Local energies of the spin-1 Ising J₁–J₂ chain with single-ion anisotropy and a field along x

Each site n ∈ ℤ has a spin Sₙ of length 1 (ħ = 1), and

H = Σₙ [SᶻₙSᶻₙ₊₁ + 0.25 SᶻₙSᶻₙ₊₂ + (Sᶻₙ)² − Sˣₙ].

Bound the ground-state energy per site, e, by Barta's inequality with Jastrow functions.

Bounds are rounded outwards (lower ones down, upper ones and ⟨H⟩ up), but values after ≈ are rounded to the nearest. Gaps come from the printed bounds.

No off-diagonal element in the z basis is positive. The ground state is then nonnegative, so for any ψ > 0, e is an average of the local energy Hψ/ψ per site over configurations, and at least its minimum. For spins of length s and z component m, put ψ = φ Π √binomial(2s, s + m). A step from m to m ± 1 then contributes s ∓ m in place of a square root. In patterns, +, 0 and − are m = 1, 0 and −1.

For φ = 1 the local energy is 1.25 on the repeated pattern +, −1 on 0, −0.375 on +0, −0.75 on +− and −2/3 on +00, and a search of all patterns finds nothing lower than −1.

For φ = Πₙ u^((Sᶻₙ)²), lowering Sᶻₙ multiplies φ by u^(−2Sᶻₙ + 1) (with the values before the move).

pattern | local energy | at u = 8/9
+ | 2.25 − u⁻¹ | 1.1250
0 | −u | −0.8889
+0 | 0.625 − 0.5(u⁻¹ + u) | −0.3819
+− | 0.25 − u⁻¹ | −0.8750
+0− | 0.25 − (2/3)u⁻¹ − (1/3)u | −0.7963

Each piece of the local energy depends on at most three consecutive spins, so a configuration is a path through overlapping words, and the lowest is a cycle. The table shows a few, including the lowest from a search of them all, the pattern 0, so e ≥ −8/9 ≈ −0.8889.

For φ = Πₙ u^((Sᶻₙ)²) v^(SᶻₙSᶻₙ₊₁), lowering Sᶻₙ multiplies φ by u^(−2Sᶻₙ + 1) v^(−Sᶻₙ₋₁ − Sᶻₙ₊₁).

pattern | local energy | at u = 7/10, v = 3/4
+ | 2.25 − u⁻¹v⁻² | −0.2897
0 | −u | −0.7000
+0 | 0.625 − 0.5u⁻¹ − 0.25(uv⁻² + uv²) | −0.4988
+− | 0.25 − u⁻¹v² | −0.5536
+0− | 0.25 − (2/3)u⁻¹v − (1/3)u | −0.6976
++−− | 0.75 − u⁻¹ | −0.6786
+0−0 | 0.375 − 0.5(u⁻¹ + u) | −0.6893

With words of three spins, the search finds no cycle below the pattern 0, so e ≥ −0.7.

A matrix-product state of bond dimension 16 gives e ≤ −0.64499. Each row below optimizes one factor for every product of z components of its type and of even degree. The factors printed above were simplified, so a row of the same type can do better. A gap is the distance to −0.64499 as a fraction of that bound's depth below the infinite-temperature energy of 2/3.

products | factors | e ≥ | gap | some lowest patterns | ⟨H⟩ in ψ | time
one site | 1 | −0.883 | 18% | 0, +− | −0.554 | 0.01 s
pairs, distance ≤ 1 | 2 | −0.69301 | 3.7% | 0, +0−, ++−− | −0.6423 | 0.01 s
pairs, distance ≤ 2 | 3 | −0.677 | 2.4% | +, 0, +0− | −0.64422 | 0.01 s
pairs, distance ≤ 3 | 4 | −0.666 | 1.6% | 0, +0−, ++++−−−− | −0.64467 | 0.04 s
pairs, distance ≤ 4 | 5 | −0.664 | 1.4% | +, 0, +− | not computed | 0.2 s
degree ≤ 4, distance ≤ 2 | 8 | −0.6550 | 0.76% | 0, 0−, ++0 | −0.64476 | 0.04 s
degree ≤ 4, distance ≤ 3 | 17 | −0.6463 | 0.10% | 0, +0000−, +000−0 | −0.64498 | 0.2 s

So local energies and that state give −0.6463 ≤ e ≤ −0.64499. The lower bound comes from the optimized factors of the row “degree ≤ 4, distance ≤ 3”, by a separate certificate that is not printed. For comparison, locally translation-invariant density matrices on four spins give e ≥ −0.6461 (0.1 s), a gap of 0.00111, which is 1.2 times narrower than the 0.00131 of local energies. Altogether, with those density matrices, −0.6461 ≤ e ≤ −0.64499.